The one-dimensional exponential model of [H–Be–H]²⁺

Four electrons on a continuous line repel by w(r) = exp(−r/3), in atomic units. Fixed nuclei of charges 1, 4 and 1 at x = −2.5, 0 and 2.5 attract each with v(x) = −exp(−|x + 2.5|/3) − 4 exp(−|x|/3) − exp(−|x − 2.5|/3). E is the lowest singlet, and E′ the lowest triplet. Nuclear repulsion is not included.

Bounds, including those on v, orbital energies and Onsager's cost, are rounded outwards (lower ones down, upper ones up). Gaps and the percentage recovered come from the printed numbers.

Cutting the line at ±9 with Neumann conditions can only lower E, and v ≥ −0.336 outside. With one, two, three or four electrons out there, their repulsion dropped and the rest bounded as below, the energy is at least −9.140 − 0.336 = −9.476, −7.228 − 2 × 0.336 = −7.900, −3.999 − 3 × 0.336 = −5.007 or −4 × 0.336 = −1.344. So a lower bound for |x| < 9 holds on the whole line, up to −9.476.

At the nuclei, v(0) = −exp(−5/6) − 4 − exp(−5/6) = −4.869 and v(2.5) = −exp(−5/3) − 4 exp(−5/6) − 1 = −2.927. Inside the cuts, orbitals 1 to 6 have energies of at least −3.999, −3.054, −2.540, −2.024, −1.563, −1.178. Dropping w gives E ≥ −2 × 3.999 − 2 × 3.054 = −14.106.

Onsager: w is positive definite, so the four electrons with countercharges 0.9, 2 and 0.9 at −2.5, 0 and 2.5 have energy ≥ 0, self-terms included. In place of their repulsion, v becomes −0.1 exp(−|x + 2.5|/3) − 2 exp(−|x|/3) − 0.1 exp(−|x − 2.5|/3), at a cost of ½(4 + 0.9² + 2² + 0.9²)w(0) + 3.6w(2.5) + 0.81w(5) ≤ 6.528. The new levels inside the cuts give E ≥ −2 × 1.541 − 2 × 0.945 − 6.528 = −11.500, recovering 73% of w's effect (about 3.57).

A preliminary trial state gives E ≤ −10.53. Bazley's inequality w ≥ P[P(w + c)⁻¹P]⁻¹P − c holds for any projection P and shift c > 0. If P keeps the orbital products with energy under the cutoff −10.53 + 6c, all others stay at or above −10.53, and a finite matrix gives the bound. Projected singly, the pairs in the orbitals (1,1,2,2), even or odd under exchange, would trade means for harmonic means:
pair | number | ⟨w⟩ | 1/⟨1/(w + 0.1)⟩ − 0.1
(1,1) even | 1 | 0.782 | 0.753
(1,2) odd | 3 | 0.640 − 0.074 ≈ 0.566 | 0.534
(1,2) even | 1 | 0.640 + 0.074 ≈ 0.714 | 0.671
(2,2) even | 1 | 0.604 | 0.521
First order is about −14.106 + 0.782 + 3 × 0.566 + 0.714 + 0.604 ≈ −10.308. The cutoff −9.93 keeps 82 singlets and gives −10.541. The best trial state's main configurations in the first eight orbitals have these uncertified weights.
orbitals | energy | in that matrix's lowest state | in the best trial state
(1,1,2,2) | −2 × 3.999 − 2 × 3.054 = −14.106 | 0.7497 | 0.7469
(1,1,2,4) | −2 × 3.999 − 3.054 − 2.024 = −13.076 | 0.1649 | 0.1663
(1,1,3,3) | −2 × 3.999 − 2 × 2.540 = −13.078 | 0.0453 | 0.0456
(1,2,2,3) | −3.999 − 2 × 3.054 − 2.540 = −12.647 | 0.0288 | 0.0295
(1,1,4,4) | −2 × 3.999 − 2 × 2.024 = −12.046 | 0.0045 | 0.0046
(1,1,3,5) | −2 × 3.999 − 2.540 − 1.563 = −12.101 | 0.0033 | 0.0033
(1,1,2,6) | −2 × 3.999 − 3.054 − 1.178 = −12.230 | 0.0017 | 0.0016
all others | – | 0.0018 | 0.0022

Rayleigh–Ritz with walls at ±9 gives upper bounds, and gaps are relative to w's effect, 3.57.
c | cutoff | Neumann states | lower | upper | gap | time
0.1 | −9.93 | 82 | −10.5409 | −10.5343 | 0.18% | 0.14 s
0.3 | −8.73 | 199 | −10.5378 | −10.5346 | 0.090% | 0.21 s
0.7 | −6.33 | 835 | −10.5361 | −10.5349 | 0.034% | 0.85 s
At the fixed cutoff −8.73, c = 0.015 gives −10.5394, c = 0.15 gives −10.5385, c = 0.3 gives −10.5378 and c = 0.33 gives only the omitted states' −8.73 − 6 × 0.33 = −10.71. Altogether −10.5361 ≤ E ≤ −10.5349.

The same method encloses the other state.
state | bound without w (inside the cuts) | main orbitals and weight | lower | upper | minus E
lowest triplet | −13.592 | (1,1,2,3), 78% | −10.3527 | −10.3516 | [0.1822, 0.1845]

Moving the three nuclei gives:
spacings | nuclear repulsion | that plus E | E′ − E
1.5, 1.5 | 8w(1.5) + w(3) = 5.2201 | [−6.3623, −6.3608] | [0.3675, 0.3711]
2, 2 | 8w(2) + w(4) = 4.3709 | [−6.6848, −6.6828] | [0.2688, 0.2728]
2.5, 2.5 | 8w(2.5) + w(5) = 3.66566 | [−6.8705, −6.8692] | [0.1822, 0.1845]
3, 3 | 8w(3) + w(6) = 3.0784 | [−6.9779, −6.9762] | [0.1169, 0.1218]
4, 4 | 8w(4) + w(8) = 2.1783 | [−7.0647, −7.0617] | [0.0495, 0.0557]
The total falls at each step outwards.